XY chain of five spins with a mode that reaches two spins

With Pauli matrices X, Y, Z, and no cut-off on the quanta, whose energy is the unit,
H = h + a†a + gV(a + a†), g = 0.5,
h = −0.5(X₁X₂ + Y₁Y₂ + X₂X₃ + Y₂Y₃ + X₃X₄ + Y₃Y₄ + X₄X₅ + Y₄Y₅),
V = X₂ + X₅.
Enclose the lowest energy E.

Bounds are rounded outwards (lower ones down, upper ones up). Gaps come from the printed numbers.

h has the lowest level −2.732. With |A|² = A†A, dropping |a + gV|² leaves h − 0.25V² ≥ −3.496, where
V² = 2 + 2X₂X₅.
The bound ignores the commutators
C = [h, V] = i(Y₁Z₂ + Z₂Y₃ + Y₄Z₅),
D = [V, C] = 2(Y₁Y₂ + Y₂Y₃ + Y₄Y₅),
C†C = 3 + 2Y₁Y₃ + 2(Y₁Z₂Y₄Z₅ + Z₂Y₃Y₄Z₅).

Eigenstates have ⟨[H, Va]⟩ = ⟨(C − V)a − gV²⟩ = 0. Adding cg times this and its adjoint turns the square into |a + g(1 − c)V − gcC|², and leaves h − g²[(1 + c²)V² − c(1 − c)D + c²C†C]. Its lowest level, a lower bound on E for any c, is at least −3.464 at c = 0.05, −3.444 at 0.1, −3.438 at 0.15, −3.445 at 0.2 and −3.465 at 0.25 (near the best of eleven values tried, 10 ms in all). For c = 0.15 the operator is
h − 0.255625V² + 0.031875D − 0.005625C†C = −0.528125 − 0.5(X₁X₂ + X₂X₃ + X₃X₄ + Y₃Y₄ + X₄X₅) − 0.43625(Y₁Y₂ + Y₂Y₃ + Y₄Y₅) − 0.01125Y₁Y₃ − 0.51125X₂X₅ − 0.01125(Y₁Z₂Y₄Z₅ + Z₂Y₃Y₄Z₅).

The adiabatic bound works with the coordinate q = (a + a†)/2 instead. The zero-point energy of an oscillator of frequency κ gives a†a ≥ (1 − κ²)q² − (1 − κ)/2, and what is left can be minimized at each q. The lowest level of h + qV is concave in q, so it lies above its chords, and its slope is at most 2 in size. At q = 0, ±0.2, …, ±1.2 it is at least −2.733, −2.983, −3.291, −3.63, −3.986, −4.352, −4.727. With κ = 0.25 the worst piece is −2.522 − 1.83q + 0.9375q² − 0.375, at q ≈ 0.976, so E ≥ −3.791. A finer and wider grid gives −3.790 at κ = 0.25, and a coherent state at q = 0.9 gives E ≤ −3.357.

Ritz gives −3.121 with 1 quantum, −3.290 with 2, −3.3778 with 4 and −3.3846290 with 8. From below, E ≥ x if every 32×32 pivot Fₙ = h + n − x − (n + 1)g²VFₙ₊₁⁻¹V is positive, where a completed square shows Fₙ ≥ n/2 for large n. With that and Ritz at 18 quanta, E is in [−3.3846328, −3.3846327] (40 ms). Relative to the shift from h's level (≈ 0.653) the gaps are 17% (square), 8.2% (commutator) and 62% (adiabatic).

uncertified means | h | V² | D | C†C
lowest level at c = 0 | −2.66 | 3.36 | 3.16 | 2.94
at c = 0.15 | −2.61 | 3.50 | 2.71 | 2.94
Ritz state, with ⟨a†a⟩ ≈ 0.80 | −2.54 | 3.59 | 2.21 | 3.29

As g varies, with the lower bounds on the left:
g | square | commutator (c) | adiabatic (κ) | E | coherent state
0.125 | −2.775 | −2.768 (0.2) | −2.889 (0.82) | [−2.761, −2.760] | −2.750
0.25 | −2.906 | −2.882 (0.2) | −3.102 (0.6) | [−2.858, −2.857] | −2.825
0.375 | −3.141 | −3.098 (0.15) | −3.393 (0.4) | [−3.052, −3.051] | −3.013
0.5 | −3.496 | −3.438 (0.15) | −3.790 (0.25) | [−3.385, −3.384] | −3.357
0.75 | −4.610 | −4.554 (0.1) | −4.973 (0.1) | [−4.511, −4.510] | −4.500
1 | −6.275 | −6.235 (0.05) | −6.685 (0.05) | [−6.204, −6.203] | −6.199